Six bosons on Haldane's sphere at 2l = 19 with Coulomb repulsion

N = 6 bosons share the 20 orbitals of one Landau level on a sphere, a finite shell with l = 19/2. That is one flux quantum below the value 2l = 4 N − 4 of Laughlin's ν = 1/4 state. With n_m the number of pairs of angular momentum 2l − m (m even), and Haldane's pseudopotentials V_m as coefficients,
H = 0.9294 n₀ + 0.3578 n₂ + 0.2682 n₄ + 0.2278 n₆ + 0.2046 n₈ + 0.1897 n₁₀ + 0.1798 n₁₂ + 0.1732 n₁₄ + 0.169 n₁₆ + 0.1668 n₁₈.
These are the rounded values for 1/r (in units of e²/εℓ) in the n = 0 Landau level, with r the chord in magnetic lengths ℓ and radius √(19/2). There is no neutralizing background. Bound the ground-state energy E.

Bounds are rounded outwards (lower ones down, upper ones up), and the certificate's constant down. Gaps come from the printed numbers.

The 10 numbers n_m ≥ 0 sum to 15. Spread evenly over the pair states they give 5.559, the mean energy of all 177,100 states. The occupations 10000200000002000001 of the L_z orbitals give E ≤ 4.231. An unrestricted condensate (0.2 s) gives E ≤ 4.927. The best vector in 4,370 occupation states (0.1 s) gives E ≤ 3.429. Gaps to the best upper bound are given as shares of the 2.130 gained below that mean.

Minimizing ⟨H⟩ over mean n_m, under conditions that every state obeys, bounds E from below. The rank-k density multipole has the square G_k = 6 + 2 Σ R_k(m) n_m ≥ 0, where the 6j symbol in R_k(m) = 20(−1)^m{19/2 19/2 19−m; 19/2 19/2 k} makes it a polynomial in x = (19 − m)(20 − m)/199.5 − 1: R₁ = x, R₂ = (399 x² + 2 x − 133)/264.
With G₁ alone, the minimum 3.261 has n₆ = 8.28 and n₈ = 6.72, where R₁ ≈ −0.088, −0.338 and G₁ = 0. Dually, with rounded multipliers, every V_m ≥ 0.2359 + 0.0926 R₁, and Σ R_k n_m ≥ −3, so E ≥ 15·0.2359 − 3·0.0926 ≥ 3.260.
With G₁ and G₂ alone, the minimum 3.368 has n₄ ≈ 3.17, n₆ ≈ 8.94 and n₁₈ ≈ 2.89, where R₂ ≈ −0.440, −0.493, 0.970 and G₁ = G₂ = 0. Dually, again with rounded multipliers, every V_m ≥ 0.2588 + 0.1318 R₁ + 0.0396 R₂, so E ≥ 15·0.2588 − 3·0.1714 ≥ 3.367.
Each row gives the bound, and the multipole that its minimum violates most, both from unrounded n_m.
conditions | E ≥ | gap | worst multipole | time
G_k, k ≤ 1 | 3.261 | 7.9% | G₂ = −6.6 | <1 ms
G_k, k ≤ 2 | 3.368 | 2.9% | all ≥ 0 | <1 ms
Onsager's choice, subtracting the potential's own multipole expansion, gives 1.957 (gap 69%).

A rounded certificate for the full linear program subtracts
0.066 G₁ + 0.02 G₂
from H, leaving the constant −0.51600 and pair energies ≥ 0.25867. So E ≥ 15·0.25867 − 0.51600 ≥ 3.364. The best trial state's excess of 0.065 over that sits, by unrounded values, in n₂ (27%), G₂ (24%), G₁ (12%), n₈ (11%), n₁₀ (8%) and n₁₂ (6%), with the other 12% in smaller terms. The unrounded certificate, which isn't printed, proves the stronger 3.368.

In all, 3.368 ≤ E ≤ 3.429, with the lower bound from the unrounded certificate.

The mean n_m at each optimum, and the structure factor from all the unrounded n_m (uncertified):
m | x | spread evenly | linear program | best trial
0 | 0.90 | 2.79 | 0 | 3×10⁻⁵
2 | 0.53 | 2.50 | 0 | 0.55
4 | 0.20 | 2.21 | 3.17 | 4.76
6 | −0.09 | 1.93 | 8.94 | 3.79
8 | −0.34 | 1.64 | 0 | 1.85
10 | −0.55 | 1.36 | 0 | 0.91
12 | −0.72 | 1.07 | 0 | 0.74
14 | −0.85 | 0.79 | 0 | 0.88
16 | −0.94 | 0.50 | 0 | 0.95
18 | −0.99 | 0.21 | 2.89 | 0.57
G_k/6 for k = 1, …, 12, linear program: 0, 0, 0.14, 3.17, 0.18, 0.85, 0.29, 2.24, 0.45, 0.88, 0.66, 2.06.
Best trial: 0.02, 0.13, 0.56, 1.82, 1.11, 0.87, 0.77, 0.93, 1.07, 1.25, 1.41, 1.50.

Adding ⟨H⟩ ≤ 3.429 and extremizing each quantity proves that every ground state has ⟨n₀⟩ ≤ 0.12, ⟨n₂⟩ ≤ 1.61, 3.02 ≤ ⟨G₄⟩ ≤ 19.14 and G₁ ≤ 0.893. As L(L + 1) = 99.75 G₁, its angular momentum is L ≤ 8, out of a possible 57.